Barta's bound for the XXZ model on a 16-site fragment of the body-centred cubic lattice

For 16 spins 1/2, H = Σ (SᵢˣSⱼˣ + SᵢʸSⱼʸ + 0.5 SᵢᶻSⱼᶻ) over 32 bonds: 1–2, 1–3, 1–4, 1–5, 2–6, 2–7, 2–9, 2–10, 3–7, 3–8, 3–10, 3–11, 4–9, 4–10, 5–10, 5–11, 6–12, 6–14, 7–12, 7–13, 7–14, 7–15, 8–13, 8–15, 9–14, 10–14, 10–15, 11–15, 12–16, 13–16, 14–16, 15–16. Bound the lowest energy E with total Sᶻ = 0, and the step from E to the lowest energy with Sᶻ = 1.

Bounds are rounded outwards (lower ones down, upper ones up) unless marked “about”, and the stars' minima are rounded down. Errors and the step's range come from the printed bounds.

Rotating the sublattice {1,6…11,16} by π about z (Marshall) makes every exchange element −1/2, so E ≥ min Hψ/ψ for any ψ > 0 on the 12,870 configurations with 8 spins down. If a counts antiparallel bonds, ψ = 1 has Hψ/ψ = 4 − 0.75a. As a is at most 32 and averages 32×2×8×8/(16×15) = 256/15, −20 ≤ E ≤ −8.800.

Take ψ = tᵃ with t = 1.14. Exchanging an antiparallel bond's spins adds −½t^(the change in a) to the diagonal energy. The worst configuration at 12 of the 21 values of a:
a | configurations | down spins of the worst | Hψ/ψ
32 | 2 | {2,3,4,5,12,13,14,15} | −4 − ½(4t⁻⁴ + 4t⁻⁵ + 8t⁻⁶ + 8t⁻⁷ + 8t⁻⁹) ≥ −10.874
27 | 8 | {1,6…12} | −2.75 − ½(t⁵ + 2t⁻² + t⁻³ + 6t⁻⁴ + 4t⁻⁵ + 3t⁻⁶ + 8t⁻⁷ + 2t⁻⁹) ≥ −10.225
25 | 40 | {1,7…12,14} | −2.25 − ½(t³ + t² + t + 1 + t⁻¹ + 3t⁻² + 2t⁻³ + 3t⁻⁴ + 8t⁻⁵ + 2t⁻⁶ + 2t⁻⁷) ≥ −10.800
24 | 66 | {1,2,8,10…14} | −2 − ½(2 + 6t⁻¹ + 4t⁻² + 8t⁻³ + 4t⁻⁴) ≥ −11.055
23 | 184 | {2,4,5,7,8,11,12,14} | −1.75 − ½(4t + 2 + 3t⁻¹ + 4t⁻² + 5t⁻³ + 5t⁻⁴) ≥ −11.053
21 | 536 | {2,4,5,8,10,12,13,14} | −1.25 − ½(2t⁵ + 3t² + 4t⁻¹ + t⁻² + 6t⁻³ + 5t⁻⁴) ≥ −10.770
19 | 1336 | {3,4,5,7,8,9,12,14} | −0.75 − ½(t⁴ + 2t³ + t² + 3t + 4 + 5t⁻¹ + t⁻² + 2t⁻³) ≥ −10.689
17 | 2248 | {2,3,4,7,9,11,12,13} | −0.25 − ½(2t⁵ + t⁴ + 2t² + 5t + 4 + 3t⁻¹) ≥ −10.486
15 | 1480 | {1,2,3,6,8,9,11,12} | 0.25 − ½(2t⁵ + t⁴ + 3t³ + 4t² + 3t + 2) ≥ −10.052
13 | 456 | {1,3,4,5,6,8,11,12} | 0.75 − ½(2t⁵ + 2t⁴ + 4t³ + 4t² + t) ≥ −8.997
11 | 48 | {1,2,4,5,6,9,11,12} | 1.25 − ½(2t⁵ + 3t⁴ + 5t³ + t²) ≥ −7.563
8 | 6 | {1,2,4,5,6,9,10,14} | 2 − ½(2t⁷ + 4t⁵ + 2t⁴) ≥ −6.043
The other values of a give at least −11.052, so E ≥ −11.055.

For comparison, a star of d bonds with Sᶻ = m has its lowest level at −Δ/4 − ½√((d+1)²/4 + (Δ² − 1)m²) if |m| ≤ (d − 1)/2, where Δ = 0.5 is the zz coupling. Its polarized states, at Δd/4, lie higher. H is the sum of the stars of 3, 4 and 6 bonds around {1,6…11,16}, with the minima −0.125 − 4/4, −0.125 − ½√(2.5² − 0.75×0.5²) and −0.125 − ½√(3.5² − 0.75×0.5²), so E ≥ −4×1.125 − 2×1.357 − 2×1.862 = −10.938.

The eigenvector certifies −9.83979 ≤ E ≤ −9.83978. Barta's and Rayleigh's bounds, each optimized, with parameters counted after symmetry and errors relative to that upper end:
  tᵃ (1 parameter): −11.052 (12%) and −9.650 (1.9%)
  a factor per bond (8 parameters): −10.584 (7.6%) and −9.744 (0.97%)
  + pairs at distance 2 (24 parameters, 0.2 s): −10.347 (5.2%) and −9.815 (0.25%)
  + all pairs (32 parameters, 0.3 s): −10.237 (4.0%) and −9.824 (0.16%)
Rayleigh's best t is about 1.169, and at its unrounded value Barta's bound is about −11.4.

With 7 spins down, such functions give [−9.948, −9.5832]. So by them alone the step lies between −9.948 + 9.824 = −0.124 and −9.5832 + 10.237 = 0.6538, which doesn't even show its sign. That sector's eigenvector certifies [−9.59310, −9.59309], and the two eigenvectors narrow the difference to [0.24668, 0.2467].